A strict-correlation bound on the ground state of four electrons hopping on 7 sites of a triangular lattice

A finite lattice model has four spin-½ electrons, at most two per site. Along two unit vectors at 60°, the sites are A (3,0), B (0,1), C (2,1), D (0,2), E (1,2), F (2,2), G (0,3):

       A
  B   C
   D E F
    G

The softened Coulomb pair energy 180/(r + 2) is rounded to w = 60, 48, 45, 39, 36 at squared distances r² = 1, 3, 4, 7, 9. A pair on one site has w = 90. An attraction −w to each of C, E and G (−90 on the site itself) gives the rounded site energies v = A −141, B −138, C −195, D −168, E −210, F −168, G −195. With n_i counting the particles on site i, the Hamiltonian is Ĥ = T + Σ v_i n_i + W, where W is the total repulsion and T hops with amplitude −t = −15 along the bonds AC, BD, CE, CF, DE, DG, EF, EG. E₀ is its lowest eigenvalue.

Bounds are rounded outwards (lower ones down, upper ones up). Gaps come from the printed numbers.

The pair energies are
   A  B  C  D  E  F  G
A 90 39 60 39 45 48 36
B    90 45 60 48 39 45
C       90 48 60 60 45
D          90 60 45 60
E             90 60 60
F                90 48
G                   90

Upper bounds. Without hopping, a best configuration (list of occupied sites) is ACEG, with repulsion 60 + 45 + 36 + 60 + 45 + 60 = 306 and site energy −741, so E₀ ≤ −435. A trial vector from diagonalizing 441 states of least |S_z| gives E₀ ≤ −529.48, with ⟨n⟩ = A 0.22, B 0.07, C 1.07, D 0.48, E 0.76, F 0.38, G 1.02. Gaps are relative to the 94.48 that hopping gains.

Lower bounds. For any potential u, Ĥ = (T + Σ (v_i + u_i) n_i) + (W − Σ u_i n_i). The first part describes free fermions, and is at least the sum of its lowest filled levels, which are rounded down here. The second is classical, and is at least its minimum over the 161 configurations.
1. Take u = 0. The filled levels sum to −2·235.58 − 2·203.56 = −878.28. The classical minimum is 255, at ABFG. So E₀ ≥ −623.28 (gap 99.28%).
2. Take u = −v, which leaves bare hopping. The filled levels sum to −2·40.29 − 2·21.22 = −123.02. The classical minimum is 306 − 741 = −435, at ACEG (tied with BCEG, CCEG, CDEG, CEEG, CEFG and CEGG). So E₀ ≥ −558.02 (gap 30%).
3. Take the mean field of the trial occupations, Σ_{j≠i} w_ij ⟨n_j⟩ + 45⟨n_i⟩, rounded and shifted: u = (0, 1, 17, 25, 39, 26, 13). The filled levels sum to −2·208.07 − 2·187.68 = −791.50. The classical minimum is 297 − 90 = 207, at ADEF. So E₀ ≥ −584.50 (gap 58%).
4. Maximize over u, which is Kohn–Sham theory with the strictly correlated functional, and round: u = (3, 0, 46, 30, 57, 30, 37). The filled levels sum to −2·189.14 − 2·166.58 = −711.44. The classical minimum is 306 − 143 = 163, at ACEG (tied with BCEG, CDEG, CDFG and CEFG). So E₀ ≥ −548.44 (gap 20%).

Before u is rounded, mixtures of the free ground states and of the classical minima share one density, A 0.22, B 0.09, C 1.00, D 0.50, E 0.79, F 0.40, G 1.00 (uncertified). The determinant of the filled levels is itself a trial state, with energy at most −525.5. The gap of 18.96 has two sources: the trial vector lies 3.08 above step 4's sum of levels and 15.88 above its classical minimum. Eight of the vector's likeliest configurations are
configuration | repulsion W | Σu | W − Σu above its minimum | probability
CDEG | 48 + 60 + 45 + 60 + 60 + 60 = 333 | 170 | 0 | 0.084
CCEG | 90 + 60 + 45 + 60 + 45 + 60 = 360 | 186 | 11 | 0.077
CDFG | 48 + 60 + 45 + 45 + 60 + 48 = 306 | 143 | 0 | 0.072
CEFG | 60 + 60 + 45 + 60 + 60 + 48 = 333 | 170 | 0 | 0.070
CCDG | 90 + 48 + 45 + 48 + 45 + 60 = 336 | 159 | 14 | 0.069
CEGG | 60 + 45 + 45 + 60 + 60 + 90 = 360 | 177 | 20 | 0.050
CCGG | 90 + 45 + 45 + 45 + 45 + 90 = 360 | 166 | 31 | 0.045
ACEG | 60 + 45 + 36 + 60 + 45 + 60 = 306 | 143 | 0 | 0.043

Changing the hopping, with u optimized anew and each gap relative to that hopping's gain:
t | E₀ ≥, with u = 0 | E₀ ≥, best u | E₀ ≤ | gap
1 | −555.5 | −442.46 | −438.47 | 115%
3 | −559.2 | −457.38 | −447.63 | 77%
10 | −591.6 | −509.83 | −492.75 | 30%
15 | −623.3 | −548.44 | −529.48 | 20%
30 | −732.6 | −666.50 | −646.00 | 9.7%
100 | −1292.8 | −1235.08 | −1213.03 | 2.8%